Periodic minorants for the fluxonium potential 0.5φ² − 4 cos φ − 0.4 cos 2φ

A Josephson junction shunted by an inductor, at zero flux, has H = 4n² + V in units of its charging energy, with V = 0.5φ² − 4 cos φ − 0.4 cos 2φ. Here n = −i d/dφ, and φ runs over the whole line. Bound the two lowest levels, E₀ and E₁.

Bounds, including those on π² and E₁ − E₀, are rounded outwards (lower ones down, upper ones up). Gaps come from the printed numbers.

Replacing the cosines by −4.4 leaves an oscillator of frequency √8, so E₀ ≥ −2.99 and E₁ ≥ −0.16. To do better, take a whole number M, put z = cos(φ/M), and keep the first J of the positive terms in φ² = M²[2(1 − z) + (1/3)(1 − z)² + (4/45)(1 − z)³ + …], for |φ| ≤ πM. Neumann cuts at ±πM only lower the levels, so in each parity the lesser of the inner level and the least V outside is a lower bound. With M = 2, V > 15.2 outside, as π² > 9.8, and J = 1 gives V ≥ −3.2z⁴ − 4.8z² − 4z + 7.6 inside. The inner problem's lowest even and odd states ψ have the sign of a factor G, so μₜ = ∫zᵗGψ dφ are moments of a positive measure (Handy and Bessis). Write (H − E)Gh(z) = GR, with primes for d/dz. Then ∫GRψ dφ = 0 is their recursion.
For E₀, with G = 1 and μ₀ = 1:
  R = (z² − 1)h″ + zh′ + (−3.2z⁴ − 4.8z² − 4z + 7.6 − E)h
  −3.2μₜ₊₄ − 4.8μₜ₊₂ − 4μₜ₊₁ + [0.2(5t² + 38) − E]μₜ − t(t − 1)μₜ₋₂ = 0
  μ₄ = (38 − 5E − 20μ₁ − 24μ₂)/16
  μ₅ = (43μ₁ − 5Eμ₁ − 20μ₂ − 24μ₃)/16
  μ₆ = (−134 + 15E + 60μ₁ + 188μ₂ − 10Eμ₂ − 40μ₃)/32
At E = −1.21,
  h = z⁶ + z³ + z² + 0.22z + 0.294
  h′ = 6z⁵ + 3z² + 2z + 0.22
  h″ = 30z⁴ + 6z + 2
  R = −3.2z¹⁰ − 4.8z⁸ − 7.2z⁷ + 41.61z⁶ − 5.504z⁵ − 39.7408z⁴ + 12.754z³ + 10.5188z² − 5.0178z + 0.59014
R is positive for −1 < z < 1, with minimum 0.0051 at z ≈ 0.808. As h > 0 too, the local energy E + R/h exceeds E, and E₀ > −1.21 (Barta).
For E₁, with G = sin(φ/4) and μ₀ = 1:
  R = (z² − 1)h″ + (2z + 1)h′ + (−3.2z⁴ − 4.8z² − 4z + 7.85 − E)h
  −3.2μₜ₊₄ − 4.8μₜ₊₂ − 4μₜ₊₁ + [0.05(20t² + 20t + 157) − E]μₜ + tμₜ₋₁ − t(t − 1)μₜ₋₂ = 0
  μ₄ = (157 − 20E − 80μ₁ − 96μ₂)/64
  μ₅ = (20 + 197μ₁ − 20Eμ₁ − 80μ₂ − 96μ₃)/64
  μ₆ = (−551 + 60E + 320μ₁ + 842μ₂ − 40Eμ₂ − 160μ₃)/128
At E = 4.2,
  h = z⁶ + z⁵ + z⁴ + 1.5z³ + 2.34z² + 1.5z + 0.88
  h′ = 6z⁵ + 5z⁴ + 4z³ + 4.5z² + 4.68z + 1.5
  h″ = 30z⁴ + 20z³ + 12z² + 9z + 4.68
  R = −3.2z¹⁰ − 3.2z⁹ − 8z⁸ − 13.6z⁷ + 29.362z⁶ + 23.65z⁵ − 21.398z⁴ − 9.085z³ + 4.857z² + 0.635z + 0.032
R is positive for −1 < z < 1, with minimum 0.013 at z ≈ −0.0578. Also h > 0, so E₁ > 4.2.

The table has the best bounds found for other M and J too, each with an exactly checked h. Diagonalization guides the choice of M, E and the highest moment, and the times leave out the lower orders run first. The gap is from E₀'s lower bound to its best upper bound, which is given below, relative to E₁ − E₀ ≈ 5.69.

M | J | highest moment in either parity | E₀ ≥ | E₁ ≥ | gap | seconds
2 | 1 | 16 | −1.166 | 4.39 | 0.0029 | 0.3
2 | 2 | 16 | −1.1515 | 4.508 | 3.7×10⁻⁴ | 0.3
3 | 1 | 24 | −1.1568 | 4.478 | 0.0013 | 0.6
3 | 3 | 32 | −1.149438 | 4.53632 | 8.0×10⁻⁶ | 1
4 | 4 | 40 | −1.1493939 | 4.537260 | 2.9×10⁻⁷ | 2
5 | 8 | 40 | −1.14939247 | 4.5372855 | 3.5×10⁻⁸ | 3

For M = 3 and J = 3 the potential is −12.8z⁶ + 19.2z⁴ − 16.4z³ − 4.5z² − 1.2z + 11.3. Moments up to z⁸, z¹², z¹⁶, z²⁰, z²⁴ and z³² give E₀ ≥ −2.6, −1.30, −1.1558, −1.14960, −1.149440 and −1.149438.

From above, a Gaussian of variance v, and φ times it, have the energies
  1/v + 0.5v − 4 exp(−0.5v) − 0.4 exp(−2v)
  3/v + 1.5v − 4(1 − v) exp(−0.5v) − 0.4(1 − 4v) exp(−2v)

oscillator states of each parity | v | E₀ ≤ | E₁ ≤
1 | 0.7 | −1.138 | 4.67
4 | 0.7 | −1.14927 | 4.5396
12 | 0.7 | −1.14939227 | 4.5372875
45 | 0.6 | −1.14939227 | 4.5372875

So the best bounds put the transition energy E₁ − E₀ in [5.68667777, 5.68667997].